An electron and a repulsive charge in a hard sphere with an electric field and a magnetic field

In atomic units and without spin, H = ½(p + A)² + 1/r + z, with A = (−y, x, 0), in the continuum ball r < 2, with ψ = 0 at its wall. Enclose E, the lowest level with L_z = −2. Levels are counted within that sector.

Bounds are rounded outwards (lower ones and floors down, upper ones up). Gaps come from the printed numbers.

Split off U = z + 0.5(x² + y²), which is at least −2 in the ball. The rest, including L_z, separates, and local energies bound its first levels:
level | orbital | at least | with U = −2
1 | 3d | 2.961 | 0.961
2 | 4f | 4.858 | 2.858
3 | 5g | 7.087 | 5.087
4 | 4d | 9.351 | 7.351

Try f = r²(2 − r)Y(2, −2), where Y(ℓ, m) are normalized spherical harmonics with Condon–Shortley signs.
  zY(2, −2) = r[(√7/7)Y(3, −2)], and ⟨r⟩ = 7/5.
  (x² + y²)Y(2, −2) = r²[(6/7)Y(2, −2) − (2√3/21)Y(4, −2)], and ⟨r²⟩ = 112/55.
With ⟨½p²⟩ = 9/2 and ⟨1/r⟩ = 3/4, E ≤ 4.5 + 0.75 − 2 + 48/55 ≤ 4.123, and the variance is 9.148. Temple's bound E ≥ ⟨H⟩ − variance/(ρ − ⟨H⟩) needs a floor ρ under level 2 but above ⟨H⟩, and 2.858 is too low.

To raise it, replace U by sU − 2(1 − s), so that every level rises with s. A floor ρ for one level then stays valid at larger s. There, each negative root of (H − ρ)v = μ(H − ρ)²v in a basis gives a floor ρ + 1/μ for one of the levels below (Lehmann). With 105 polynomials, and each s chosen beforehand from their Ritz values:
s | floor used | new floors, from level 1 | seconds, given the matrices
0.8 | 7.351 for level 4 | 3.072, 4.954, 7.179 | 0.004
1 | 7.179 for level 3 | 3.565, 5.469 | 0.004
With ρ = 5.469 as the floor for level 2, the single function f gives E ≥ 4.1227 − 9.148/1.346 ≥ −2.7. Two orthogonal functions, each normalized, do better:
function | row of H | row of H² | coefficient
r²(2 − r)Y(2, −2) | 4.1227, 1.7633 | 26.145, 51.925 | 30
r²(2 − r)(r − 7/5)Y(2, −2) | 1.7633, 11.7379 | 51.925, 244.751 | −7
That mixture has ⟨H⟩ ≈ 3545.0011/949 ≈ 3.7355, ⟨H²⟩ ≈ 13714.799/949 ≈ 14.452 and variance 0.498, so 3.44 ≤ E ≤ 3.74.

Lehmann's lower bound is Temple's for the best mixture. Here it and Ritz's upper bound use polynomials in r, x, y and z that vanish at the wall, and Δ ≈ 1.90 is the distance to level 2.
degree | functions | Lehmann from 5.469 | Ritz | gap/Δ | seconds, given the matrices
3 | 1 | −2.7 | 4.2 | 3.6 | 0.003
4 | 3 | 3.45 | 3.65 | 0.11 | 0.003
5 | 6 | 3.487 | 3.579 | 0.048 | 0.003
6 | 10 | 3.5643 | 3.5664 | 0.0011 | 0.003
7 | 15 | 3.56452 | 3.56537 | 4.5e-4 | 0.003
9 | 28 | 3.5652669 | 3.5652746 | 4.1e-6 | 0.003
11 | 45 | 3.565274271 | 3.565274291 | 1.1e-8 | 0.004
The first floor, 2.858, is below E itself.

The best function has ⟨z⟩ ≈ −0.288 (f has 0) and ⟨x² + y²⟩ ≈ 1.43 (f has 1.75), and its largest weights are 0.9196 on Y(2, −2), 0.0740 on Y(3, −2), 0.0061 on Y(4, −2), 2.8e-4 on Y(5, −2) and 1.1e-5 on Y(6, −2) (uncertified).

Scaling the applied fields:
factor | steps in s | level 2's floor before | after | lower | upper
0.1 | 1 | 6.458 | 6.664 | 4.76812 | 4.76813
0.3 | 1 | 5.658 | 6.314 | 4.41874 | 4.41875
0.7 | 1 | 4.058 | 5.759 | 3.86553 | 3.86554
1 | 2 | 2.858 | 5.469 | 3.56527 | 3.56528
1.3 | 2 | 1.658 | 5.282 | 3.34527 | 3.34528